Matching powers in a factorization for a sech-type well on the line

(a) A particle on the line has H = −d²/dx² + V with V = (21/4) sech²x − 4 sech⁴x − 4 sech⁶x (ħ²/2m = 1). E₀ is its lowest energy. Choose the factorization so as to cancel as much of V as possible. Does it give E₀ exactly?
(b) As in (a), with V = 6 sech²x − 6 sech⁴x − 4 sech⁶x.
(c) As in (a), with V = 4 sech²x − 14 sech⁴x − 4 sech⁶x.

Bounds are rounded outwards (lower ones down, upper ones up). Percentages come from the rounded numbers as printed.

(a) The ground state has no node, so work among even states. Put y = sech²x ∈ (0, 1], so that y′ = −2y tanh x, tanh²x = 1 − y and V = 21y/4 − 4y² − 4y³.

For real W(x), integrating ‖ψ′ + Wψ‖² by parts gives H = A†A + U, with A = d/dx + W and U = V + W′ − W². As A†A ≥ 0, E₀ ≥ inf U, and a number lies under U if the difference can be written with no negative term. Take W = (b + ay) tanh x, and cancel the coefficients in U of
  y³: a² − 4 = 0, take a = 2
  y²: −a² + 2ab + 3a − 4 = 4b − 2 = 0, so b = 1/2

With W = (1/2 + 2y) tanh x,
  W′ = 6y² − 7y/2 and W² = 1/4 + 7y/4 + 2y² − 4y³
  U = −1/4
is constant. A annihilates χ = exp(−∫W), and W → 1/2 as x → ∞, so χ is normalizable. So E₀ = −1/4 exactly.

For comparison: take ψ = (1 + 5y/2)φ with φ = (sech x)^(1/2), so that ψ′/φ = (−1/2 − 25y/4) tanh x. Averaging over the normalized φ², ⟨yⁿ⁺¹⟩/⟨yⁿ⟩ = (2n + 1)/(2(n + 1)), so ⟨y⟩ = 1/2, ⟨y²⟩ = 3/8, ⟨y³⟩ = 5/16, ⟨y⁴⟩ = 35/128 and ⟨y⁵⟩ = 63/256. Then
  norm = ⟨1 + 5y + 25y²/4⟩ = 1 + 5/2 + 75/32 = 187/32
  kinetic = ⟨1/4 + 6y + 525y²/16 − 625y³/16⟩ = 1/4 + 3 + 1575/128 − 3125/256 = 857/256
  potential = ⟨21y/4 + 89y²/4 + 141y³/16 − 45y⁴ − 25y⁵⟩ = 21/8 + 267/32 + 705/256 − 1575/128 − 1575/256 = −303/64
and E₀ ≤ (857/256 − 303/64)/(187/32) = −355/1496 < −0.2372. That is too high by 5.1% of the binding energy.

(b) Put y = sech²x ∈ (0, 1], so that y′ = −2y tanh x, tanh²x = 1 − y and V = 6y − 6y² − 4y³.

Take W = (b + ay) tanh x, and cancel the coefficients in U of
  y³: a² − 4 = 0, take a = 2
  y²: −a² + 2ab + 3a − 6 = 4b − 4 = 0, so b = 1

With W = (1 + 2y) tanh x,
  W′ = 6y² − 3y and W² = 1 + 3y − 4y³
  U = −1
is constant. A annihilates χ = exp(−∫W), and W → 1 as x → ∞, so χ is normalizable. So E₀ = −1 exactly.

For comparison: take ψ = (1 + 3y)φ with φ = sech x, so that ψ′/φ = (−1 − 9y) tanh x. Averaging over the normalized φ², ⟨yⁿ⁺¹⟩/⟨yⁿ⟩ = 2(n + 1)/(2n + 3), so ⟨y⟩ = 2/3, ⟨y²⟩ = 8/15, ⟨y³⟩ = 16/35, ⟨y⁴⟩ = 128/315 and ⟨y⁵⟩ = 256/693. Then
  norm = ⟨1 + 6y + 9y²⟩ = 1 + 4 + 24/5 = 49/5
  kinetic = ⟨1 + 17y + 63y² − 81y³⟩ = 1 + 34/3 + 168/5 − 1296/35 = 187/21
  potential = ⟨6y + 30y² + 14y³ − 78y⁴ − 36y⁵⟩ = 4 + 16 + 32/5 − 3328/105 − 1024/77 = −3068/165
and E₀ ≤ (187/21 − 3068/165)/(49/5) < −0.9886. That is too high by 1.1% of the binding energy.

(c) Put y = sech²x ∈ (0, 1], so that y′ = −2y tanh x, tanh²x = 1 − y and V = 4y − 14y² − 4y³.

Take W = (b + ay) tanh x, and cancel the coefficients in U of
  y³: a² − 4 = 0, take a = 2
  y²: −a² + 2ab + 3a − 14 = 4b − 12 = 0, so b = 3

With W = (3 + 2y) tanh x,
  W′ = 6y² − y and W² = 9 + 3y − 8y² − 4y³
  U = −9
is constant. A annihilates χ = exp(−∫W), and W → 3 as x → ∞, so χ is normalizable. So E₀ = −9 exactly.

For comparison: the state ψ = (sech x)^a has ⟨yⁿ⁺¹⟩/⟨yⁿ⟩ = 2(a + n)/(2a + 2n + 1), and kinetic energy a²/(2a + 1). So ⟨H⟩ = a²/(2a + 1) + 8a/(2a + 1) − 56a(a + 1)/((2a + 1)(2a + 3)) − 32a(a + 1)(a + 2)/((2a + 1)(2a + 3)(2a + 5)), which has a minimum near a = 4.53, and a = 5 gives E₀ ≤ 25/11 + 40/11 − 1680/143 − 448/143 = −1283/143 < −8.972. That is too high by 0.56% of the zero-point energy (5.00).